An exciton in a polarizable monolayer

The Rytova–Keldysh attraction with screening length r₀ = 5 is v = ∫₀^∞ e^(−t) dt/√(r² + 25t²). In excitonic units the relative motion in the continuum plane has H = −½∇² + V, with V = −v. Enclose E, the lowest level with angular momentum m = 3.

Bounds are rounded outwards (lower ones down, upper ones up), and coefficients so as to lower each tangent and raise the parabola. Gaps and percentages come from the printed numbers.

On radial functions, with measure r dr, H = −½(d²/dr² + (1/r)d/dr) + 4.5/r² + V. Near 0, v ≈ 0.2 ln(5.615/r) + 0.04r, and far out v ≈ 1/r − 25/r³. Since V ≥ −1/r, the Coulomb level with no nodes, n = 7/2, gives E ≥ −1²/(2·3.5²) = −2/49. V is convex in 1/r, so it lies above its tangent at r = 15, −0.00661 − 0.8315/r. Hence E ≥ −0.00661 − 0.8315²/(2·3.5²) ≥ −0.03484. V is concave in r², so it lies below the parabola −0.0766 + 0.00007429r² that touches at r = 18. Its frequency is ω = √0.00014858, so E ≤ −0.0766 + 4ω ≤ −0.0278.

The positive function ψ = r³ (r + 3.1)^(0.527) exp(−0.26r) has
  Hψ/ψ = V − 0.0338 + 0.315/r + 0.73202/(r + 3.1) + 0.1246355/(r + 3.1)².
Interval arithmetic shows that this exceeds −0.0342 everywhere, so by Barta's theorem E does too.
Some values, each from the unrounded v:
r | r·v | V | tangent | parabola | Hψ/ψ
0.5 | 0.251 | −0.502 | −1.67 | −0.0766 | 0.307
2 | 0.538 | −0.269 | −0.422 | −0.0763 | 0.00305
4 | 0.705 | −0.176 | −0.214 | −0.0754 | −0.0257
9 | 0.865 | −0.0961 | −0.0990 | −0.0706 | −0.0336
10 | 0.881 | −0.0881 | −0.0898 | −0.0692 | −0.0338
20 | 0.955 | −0.0477 | −0.0482 | −0.0469 | −0.0339
30 | 0.977 | −0.0326 | −0.0343 | −0.00974 | −0.0336
40 | 0.986 | −0.0247 | −0.0274 | 0.0423 | −0.0335
90 | 0.997 | −0.0111 | −0.0158 | 0.525 | −0.0335

Temple's E ≥ ⟨H⟩ − variance/(ρ − ⟨H⟩) needs a floor ρ under all but one level of m = 3. The tangent at r = 22, with n = 9/2, gives −0.00284 − 0.8988²/(2·4.5²) ≥ −0.02279. That is used as ρ. The trial φ = r³ (1 + 0.29r)exp(−0.29r) has Hφ = r³ (0.3364 − 0.0121945r)exp(−0.29r) + Vφ, so ⟨H⟩ ≈ 0.028033 − 0.061830 = −0.033797, the first term being kinetic, with variance 6.67e-7. Subtracting 6.67e-7/0.0110 gives E ≥ −0.03386.

Lehmann's and Ritz's bounds from r³ (1 + αr)exp(−αr), with a geometric sequence of α chosen afresh in each row. The moments (uncertified) are Ritz's, and the variance is that of the mixture with the highest Temple bound. Gaps are relative to the binding at the best upper bound.
functions | first α | ratio | ⟨r⟩ | ⟨v⟩ | variance | lower | upper | gap/binding | seconds, given the α
1 | 0.29 | – | 16.6 | 0.0618 | 6.7e-7 | −0.033858 | −0.033796 | 0.0018 | 0.007
2 | 0.28 | 1.5 | 17.0 | 0.0608 | 5.9e-8 | −0.0338277 | −0.0338235 | 1.2e-4 | 0.009
3 | 0.28 | 1.2 | 17.1 | 0.0606 | 1.6e-8 | −0.0338268 | −0.0338254 | 4.1e-5 | 0.01
5 | 0.2 | 1.3 | 17.1 | 0.0606 | 1.7e-9 | −0.03382596 | −0.03382581 | 4.4e-6 | 0.01
8 | 0.2 | 1.2 | 17.1 | 0.0606 | 8.5e-11 | −0.0338258528 | −0.0338258456 | 2.1e-7 | 0.02

So −0.0338258528 ≤ E ≤ −0.0338258456. Half of the variance comes from r < 13 with one function, and from r < 3.3 with 8. Relative to the binding energy, the earlier lower bounds fall short of the best upper one by 21% (Coulomb), 3.0% (tangent) and 1.1% (Barta). With reduced mass 0.2 and mean permittivity 2, the units are 0.529 nm and 1360 meV, and the binding is about 46.0 meV.

Some low levels:
m, level | tangent | parabola | lower | upper
0, 1 | −0.2626 | −0.1576 | −0.211895 | −0.211894
1, 1 | −0.1071 | −0.0768 | −0.097623 | −0.097622
0, 2 | −0.1071 | −0.0441 | −0.076350 | −0.076339
2, 1 | −0.0577 | −0.0441 | −0.054712 | −0.054711
1, 2 | −0.0577 | −0.0278 | −0.047990 | −0.047985
0, 3 | −0.0577 | −0.01885 | −0.040026 | −0.040014
So 2p lies at least 0.0212 below 2s, with which 1/r makes it degenerate. The first two s levels' upper bounds give binding energies in the ratio 2.8, against 9 for 1/r.